Completing the square for a quadratic-plus-quartic potential in three dimensions

(a) A particle in three dimensions has H = −∇² + V with V = r⁴/2 + r²/2 (ħ²/2m = 1). E₀ is its lowest energy with angular momentum ℓ = 1. Bound E₀ from below by factorizing H, and from above by a trial state.
(b) As in (a), with V = r⁴/2 + r².

Bounds are rounded outwards (lower ones down, upper ones up). Gaps, and the percentages by which bounds miss, come from the rounded numbers as printed.

(a) Writing ψ = rYf(r), with Y a spherical harmonic, makes f a radial function in 5 dimensions, with ∇²f = f″ + 4f′/r and weight r⁴.

For real W(r), integrating ‖f′ + Wf‖² by parts gives H = A†A + U, with A = d/dr + W and U = V + div W − W², where div W = W′ + 4W/r (it is enough to treat f that vanish near r = 0). As A†A ≥ 0, E₀ ≥ inf U, and a number lies under U if the difference can be written with no negative term.

With W = ar, U = r⁴/2 + (1/2 − a²)r² + 5a, and inf U is largest near a = 1.48. For W = 3r/2,
  div W = 15/2 and W² = 9r²/4
  U = r⁴/2 − 7r²/4 + 15/2
  U − 191/32 = r⁴/2 − 7r²/4 + 49/32 = (1/2)(r² − 7/4)² ≥ 0
so E₀ ≥ 191/32 > 5.9687.

With W = br² + ar, U = (1/2 − b²)r⁴ − 2abr³ + (1/2 − a²)r² + 6br + 5a, and inf U is largest near a = 1.25 and b = 0.223. For W = r²/4 + 5r/4,
  div W = 3r/2 + 25/4 and W² = r⁴/16 + 5r³/8 + 25r²/16
  U = 7r⁴/16 − 5r³/8 − 17r²/16 + 3r/2 + 25/4
  U − 31/5 = 7r⁴/16 − 5r³/8 − 17r²/16 + 3r/2 + 1/20 = (r − 3/2)²(7r²/16 + 11r/16 + 1/64) + 19/1280 ≥ 0
so E₀ ≥ 31/5 = 6.2.

Upper bound. The mean energy of any trial state is at least E₀. The state f = e^(−ar²/2) has ⟨rⁿ⁺²⟩/⟨rⁿ⟩ = (n + 5)/(2a), and kinetic energy 5a/2. So ⟨H⟩ = 5a/2 + 35/(8a²) + 5/(4a), which has a minimum near a = 1.63, and a = 5/3 gives E₀ ≤ 25/6 + 63/40 + 3/4 = 779/120 < 6.4917.

A more flexible state does better. Take f = (1 + r²/2)φ with φ = e^(−21r²/20), so that f′/φ = −21r³/20 − 11r/10. Averaging over the normalized φ², ⟨rⁿ⁺²⟩/⟨rⁿ⟩ = 5(n + 5)/21, so ⟨r²⟩ = 25/21, ⟨r⁴⟩ = 125/63, ⟨r⁶⟩ = 625/147 and ⟨r⁸⟩ = 34375/3087. Then
  norm = ⟨r⁴/4 + r² + 1⟩ = 125/252 + 25/21 + 1 = 677/252
  kinetic = ⟨441r⁶/400 + 231r⁴/100 + 121r²/100⟩ = 75/16 + 55/12 + 121/84 = 3599/336
  potential = ⟨r⁸/8 + 5r⁶/8 + r⁴ + r²/2⟩ = 34375/24696 + 3125/1176 + 125/63 + 25/42 = 40925/6174
and E₀ ≤ (3599/336 + 40925/6174)/(677/252) < 6.4545.

So 6.2000 ≤ E₀ ≤ 6.4545, a gap of 3.9% of the height above the bottom of the well. Numerically (uncertified) E₀ ≈ 6.45078. On the same scale the lower bounds 5.9687 and 6.2000 miss it by 7.5% and 3.9%, and the upper bounds 6.4917 and 6.4545 by 0.63% and 0.058%. In the numerical state, and for the last W, ⟨A†A⟩ makes up 2% of E₀ − 31/5 and ⟨U − 31/5⟩ the other 98%.

(b) With W = ar, U = r⁴/2 + (1 − a²)r² + 5a, and inf U is largest near a = 1.60. For W = 5r/3,
  div W = 25/3 and W² = 25r²/9
  U = r⁴/2 − 16r²/9 + 25/3
  U − 27/4 = r⁴/2 − 16r²/9 + 19/12 = (1/2)(r² − 16/9)² + 1/324 ≥ 0
so E₀ ≥ 27/4 = 6.75.

With W = br² + ar, U = (1/2 − b²)r⁴ − 2abr³ + (1 − a²)r² + 6br + 5a, and inf U is largest near a = 1.40 and b = 0.200. For W = r²/5 + 7r/5,
  div W = 6r/5 + 7 and W² = r⁴/25 + 14r³/25 + 49r²/25
  U = 23r⁴/50 − 14r³/25 − 24r²/25 + 6r/5 + 7
  U − 7 = 23r⁴/50 − 14r³/25 − 24r²/25 + 6r/5 = r(r − 4/3)²(23r/50 + 2/3) + 2r/135 ≥ 0
so E₀ ≥ 7.

Upper bound. The state f = e^(−ar²/2) has ⟨rⁿ⁺²⟩/⟨rⁿ⟩ = (n + 5)/(2a), and kinetic energy 5a/2. So ⟨H⟩ = 5a/2 + 35/(8a²) + 5/(2a), which has a minimum near a = 1.74, and a = 5/3 gives E₀ ≤ 25/6 + 63/40 + 3/2 = 869/120 < 7.2417.

A more flexible state does better. Take f = (1 + r²/2)φ with φ = e^(−9r²/8), so that f′/φ = −9r³/8 − 5r/4. Averaging over the normalized φ², ⟨rⁿ⁺²⟩/⟨rⁿ⟩ = 2(n + 5)/9, so ⟨r²⟩ = 10/9, ⟨r⁴⟩ = 140/81, ⟨r⁶⟩ = 280/81 and ⟨r⁸⟩ = 6160/729. Then
  norm = ⟨r⁴/4 + r² + 1⟩ = 35/81 + 10/9 + 1 = 206/81
  kinetic = ⟨81r⁶/64 + 45r⁴/16 + 25r²/16⟩ = 35/8 + 175/36 + 125/72 = 395/36
  potential = ⟨r⁸/8 + 3r⁶/4 + 3r⁴/2 + r²⟩ = 770/729 + 70/27 + 70/27 + 10/9 = 5360/729
and E₀ ≤ (395/36 + 5360/729)/(206/81) = 53435/7416 < 7.2054.

So 7.0000 ≤ E₀ ≤ 7.2054, a gap of 2.9% of the height above the bottom of the well. Numerically (uncertified) E₀ ≈ 7.20365. On the same scale the lower bounds 6.7500 and 7.0000 miss it by 6.3% and 2.8%, and the upper bounds 7.2417 and 7.2054 by 0.53% and 0.024%. In the numerical state, and for the last W, ⟨A†A⟩ makes up 4% of E₀ − 7 and ⟨U − 7⟩ the other 96%.